Is there a gap in a qubit chain with the moves 001 ↔ 100 and 011 ↔ 101?

Each site of an infinite chain has the states |0⟩, |1⟩, and H = Σhᵢ, where hᵢ acts on 3 consecutive sites as 2P₁ + P₂ + 2P₃, with orthogonal projectors on
P₁: |001⟩ − 3|100⟩
P₂: 3|011⟩ − 2|101⟩
P₃: |111⟩
Bound Δ, the infimum of the positive spectrum over all finite defects and domain walls between zero-energy states.

All bounds are rounded outwards (lower ones down, upper ones up). The percentage width comes from the printed bounds, as does the percentage after “at least”, which is rounded down.

The moves conserve the count N(1). Up to period 3, the repeating pattern on which no term acts is 0.

Upper bounds. H maps a finite defect in such patterns only to other shapes and positions of it, and any positive level among these is at least Δ (z is the Bloch phase per step, tried at ±1). A search of hundreds of defects for low levels gave this example:
- …000 1 000… only hops, in steps of 2. On it 5H = 10 − 3z − 3z⁻¹. At z = 1 this is 4/5.

On 4 sites, h₁+h₂ splits the strings on which it acts into connected classes:
0001 0100 (and 1 more with this spectrum): [[1,−3], [−3,9]]/5, eigenvalues 0, 2
0011 0101 1001 1100: [[58,−30,−39,0], [−30,20,0,0], [−39,0,130,−39], [0,0,−39,117]]/65, characteristic polynomial x(325x³ − 1625x² + 2438x − 1093), eigenvalues 0, 0.838, 1.52, 2.64
0110 1010: [[9,−6], [−6,4]]/13, eigenvalues 0, 1
0111 1011 1101: [[35,−6,0], [−6,13,−6], [0,−6,4]]/13, characteristic polynomial 169x³ − 676x² + 575x − 32, eigenvalues 0.0598, 1.12, 2.82
1110: 2
1111: 4

On 5 sites, h₁+h₂+h₃ has these lowest classes:
00011 00101 01001 01100 10001 10100: [[58,−30,−39,0,0,0], [−30,33,0,0,−39,0], [−39,0,130,−39,0,0], [0,0,−39,162,0,−30], [0,−39,0,0,130,−39], [0,0,0,−30,−39,137]]/65, characteristic polynomial x(5x − 7)(x − 2)(5x − 13)(25x² − 100x + 66), eigenvalues 0, (10 − √34)/5, 7/5, 2, 13/5, …
00110 01010 10010 11000: [[58,−30,−39,0], [−30,20,0,0], [−39,0,130,−39], [0,0,−39,117]]/65, characteristic polynomial x(325x³ − 1625x² + 2438x − 1093), eigenvalues 0, 0.838, 1.52, 2.64
00111 01011 01101 10011 10101 11001 11100: [[188,−30,0,−39,0,0,0], [−30,65,−30,0,0,0,0], [0,−30,65,0,−30,0,0], [−39,0,0,175,−30,−39,0], [0,0,−30,−30,40,0,0], [0,0,0,−39,0,130,−39], [0,0,0,0,0,−39,247]]/65, eigenvalues 0.138, 0.745, 1.38, 1.63, …
01110 10110 11010: [[35,−6,0], [−6,13,−6], [0,−6,4]]/13, characteristic polynomial 169x³ − 676x² + 575x − 32, eigenvalues 0.0598, 1.12, 2.82
01111 10111 11011 11101: [[61,−6,0,0], [−6,39,−6,0], [0,−6,13,−6], [0,0,−6,30]]/13, characteristic polynomial (x − 3)(169x³ − 1352x² + 2905x − 1506), eigenvalues 0.764, 2.42, 3, 4.81

A short certificate, checked exactly, is M = 0.21{h₁,h₂} + 0.5{h₂,h₃} + 0.23{h₃,h₄} + 0.06{h₄,h₅} + 0.6{h₁,h₃} + 0.12{h₂,h₄} + 0.28{h₃,h₅} + 0.6{h₁,h₄} + 0.4{h₂,h₅} + {h₁,h₅} + ΣᵢΣ_P aᵢ(P) g(P) Pᵢ ≥ 0, where h = Σg(P) P:
projector | g | a₁, a₂, a₃, a₄, a₅ | g − Σa
P₁ | 2 | 0.49, 0.24, 0.93, 0.05, 0.05 | 0.24
P₂ | 1 | −0.1, 0.07, 0.24, 0.19, 0.36 | 0.24
P₃ | 2 | 0.1, 0.28, 1.1, 0.16, 0.12 | 0.24
The anticommutators have total weight 1 at each distance up to 4, as in H², and farther terms commute and have products ≥ 0. So the translates of M add up to at most H² − 0.24H, and Δ ≥ 0.24.

Lower bounds. Let εₘ be the least nonzero level of m consecutive terms with open ends. Terms more than 2 apart commute, so their products are ≥ 0, and ‖h‖ ≤ 2. Squaring the block and adding its translates, as Knabe did, then gives Δ ≥ (mεₘ − 2² × 2)/(m − 2), which no length below makes positive. More flexibly, a semidefinite program makes Σᵢⱼhᵢhⱼ/(m − |i − j|) − γΣhᵢ/m + Y⊗1 − 1⊗Y ≥ 0 on the block, where Y acts on the excited states of m − 1 terms, within each class of strings that they connect. Over all translates Y cancels and only distant products are missing, so H² ≥ γH and Δ ≥ γ.
m | largest matrix | εₘ ≥ | in the class of | unknowns in Y | γ | seconds
3 | 7 | 0.0597 | 01110 | 17 | fails (≈ −0.51) | 0.04
4 | 13 | 0.1297 | 000111 | 71 | 0.156 | 0.1
5 | 24 | 0.1266 | 0000111 | 269 | 0.646 | 0.2
6 | 46 | 0.1257 | 00000111 | 995 | 0.799999 | 0.5
7 | 86 | 0.1250 | 000000111 | – | not run | 0.05
8 | 166 | 0.1249 | 0000000111 | – | not run | 0.1
9 | 314 | 0.1248 | 00000000111 | – | not run | 0.4

What mattered at m = 6. Each version of that inequality is limited by a worst block state (uncertified), whose products at distance 0, 1, … add up to about the best γ, in units of its energy. With Y = 0 it has <1, 2, 1, 33, 8, 56% of its energy on successive terms, whereas Y forces equal shares.
version | % of its energy in the leading parts of h | products by distance | γ
Y = 0 | P₂: 52, P₁: 33, P₃: 15 | 1.481, −0.186, −1.784, 0.004, 0.029, ≈0 | none
no products beyond distance 2 | P₂: 56, P₁: 28, P₃: 16 | 1.437, −0.258, −1.075 | 0.103
full | P₁: 100 | 2.000, ≈0, −1.200, ≈0, ≈0, ≈0 | 0.799999

So 0.799999 ≤ Δ ≤ 4/5, a width of under 0.001% of the upper bound. The level ε₉ ≤ 0.1249, with ≈0, ≈0, <1, <1, 2, 1, 29, 10, 58% of its energy on successive terms, lies at least 84% below Δ: the ends put it inside the bulk gap.